Classical Heisenberg spins on the stretched triangular lattice, with J₁, J₂ and J₅

The infinite stretched triangular lattice consists of the integer points (x, y) with x + y even, with metric R² = x² + 5y². Each site has a classical unit vector S in three dimensions, and H = Σ J Sᵢ·Sⱼ, counting each pair once, with couplings labelled by symmetry class.

class | R² | example | pairs per site
1 | 4 | (0,0) to (2,0) | 1
2 | 6 | (0,0) to (1,1) | 2
5 | 20 | (0,0) to (0,2) | 1

Bound the ground-state energy per site, E₀, for (J₁, J₂, J₅) = (−3, 2, 1), (−3, 1, 1), (5, 1, 1) and (6, 3, −2).

Upper bounds given as decimals are rounded up. Gaps come from the printed bounds.

The Luttinger–Tisza method relaxes |S| = 1 on every site to ⟨|S|²⟩ = 1 on average. The energy is then a quadratic form in Fourier modes, so E₀ ≥ min λ(k), where λ is Λ = ½ Σ J e^(ik·r), summed over the separations r. Here k·r = ux + vy.
Λ = J₁ cos 2u + 2J₂ cos u cos v + J₅ cos 2v

Symmetric points of the zone give:
k₁ = (0°, 0°): J₁ + 2J₂ + J₅
k₂ = (90°, 90°): −J₁ − J₅
k₃ = (0°, 180°): J₁ − 2J₂ + J₅

For (−3, 2, 1), in terms of each class's mean C = ⟨Sᵢ·Sⱼ⟩, the energy per site is E = −3C₁ + 4C₂ + C₅ ≥ −8. A squared sum of the spins a, b, c, … of a cluster is never negative, and averaging it over the cluster's symmetry images constrains these means. Brackets give the classes of its pairs.
On the triangle a (0,0), b (1,1), c (0,2) [ab, bc in class 2; ac in 5], ⟨|a + 2b + c|²⟩ = 6 + 8C₂ + 2C₅, so L₁ = 3 + 4C₂ + C₅ ≥ 0. So E + 6 = L₁ + 3(1 − C₁) ≥ 0.
In floating point, λ = 2, 2, −6 at the symmetric points. The least found is −6, at k₃.
Collinear spins at azimuth k·r on the site at r, with k = (0°, 180°), all at polar angle 90° (as whenever none is given), have C = (1, −1, 1) and E = −6. So E₀ = −6. Relative to the size of the upper bound, the gaps were 33% (bonds) and 0 (squares). The lower bound used only ⟨|S|²⟩ = 1, so it holds for every mode. The uniform mode has eigenvalue 2, so at magnetization M, E ≥ −6 + 8M², and a field h ≥ 16, which adds −hM, saturates the spins.

For (−3, 1, 1), E = −3C₁ + 2C₂ + C₅ ≥ −6.
On the sites of L₁, L₂ = ⟨|a + b + c|²⟩ = 3 + 4C₂ + 2C₅ ≥ 0. So E + 9/2 = (1/2)L₂ + 3(1 − C₁) ≥ 0.
Here λ = 0, 2, −4 at the symmetric points. A numerical search suggests the line k = (0, q). Along it, with t = cos q, λ = 2t² + 2t − 4, which is least at t = −1/2, where it is −9/2. The least found is −9/2, at k = (0°, 120°).
Coplanar spins with k = (0°, 120°) have C = (1, −1/2, −1/2) and E = −9/2. So E₀ = −9/2. The gaps were 33% (bonds) and 0 (squares).

For (5, 1, 1), E = 5C₁ + 2C₂ + C₅ ≥ −8.
On the rhombus a (1,−1), b (0,0), c (2,0), d (1,1) [bc in 1; ab, ac, bd, cd in 2; ad in 5], ⟨|a + b + c + d|²⟩ = 4 + 2C₁ + 8C₂ + 2C₅, so L₃ = 2 + C₁ + 4C₂ + C₅ ≥ 0. So E + 6 = (1/2)L₃ + (9/2)(1 + C₁) + (1/2)(1 + C₅) ≥ 0.
Here λ = 8, −6, 4 at the symmetric points. The least found is −6, at k₂.
Collinear spins with k = (90°, 90°) have C = (−1, 0, −1) and E = −6. So E₀ = −6. The gaps were 33% (bonds) and 0 (squares).

For (6, 3, −2), E = 6C₁ + 6C₂ − 2C₅ ≥ −14.
On (0,0), (2,0), (1,1) [ab in 1; ac, bc in 2], L₄ = ⟨|2a + 2b + c|²⟩ = 9 + 8C₁ + 8C₂ ≥ 0. So E + 35/4 = (3/4)L₄ + 2(1 − C₅) ≥ 0.
Here λ = 10, −4, −2 at the symmetric points. A numerical search suggests the line k = (q, 0). Along it, with t = cos q, λ = 12t² + 6t − 8, which is least at t = −1/4, where it is −35/4. The least found is −35/4, at k = (104.5°, 0°).
Coplanar spins with k = (104.5°, 0°) have C = (−0.8746197, −0.2503800, 1) and E ≤ −8.7499. So −35/4 ≤ E₀ ≤ −8.7499. The gaps were 60% (bonds) and 0.0011% (squares, at the level of rounding).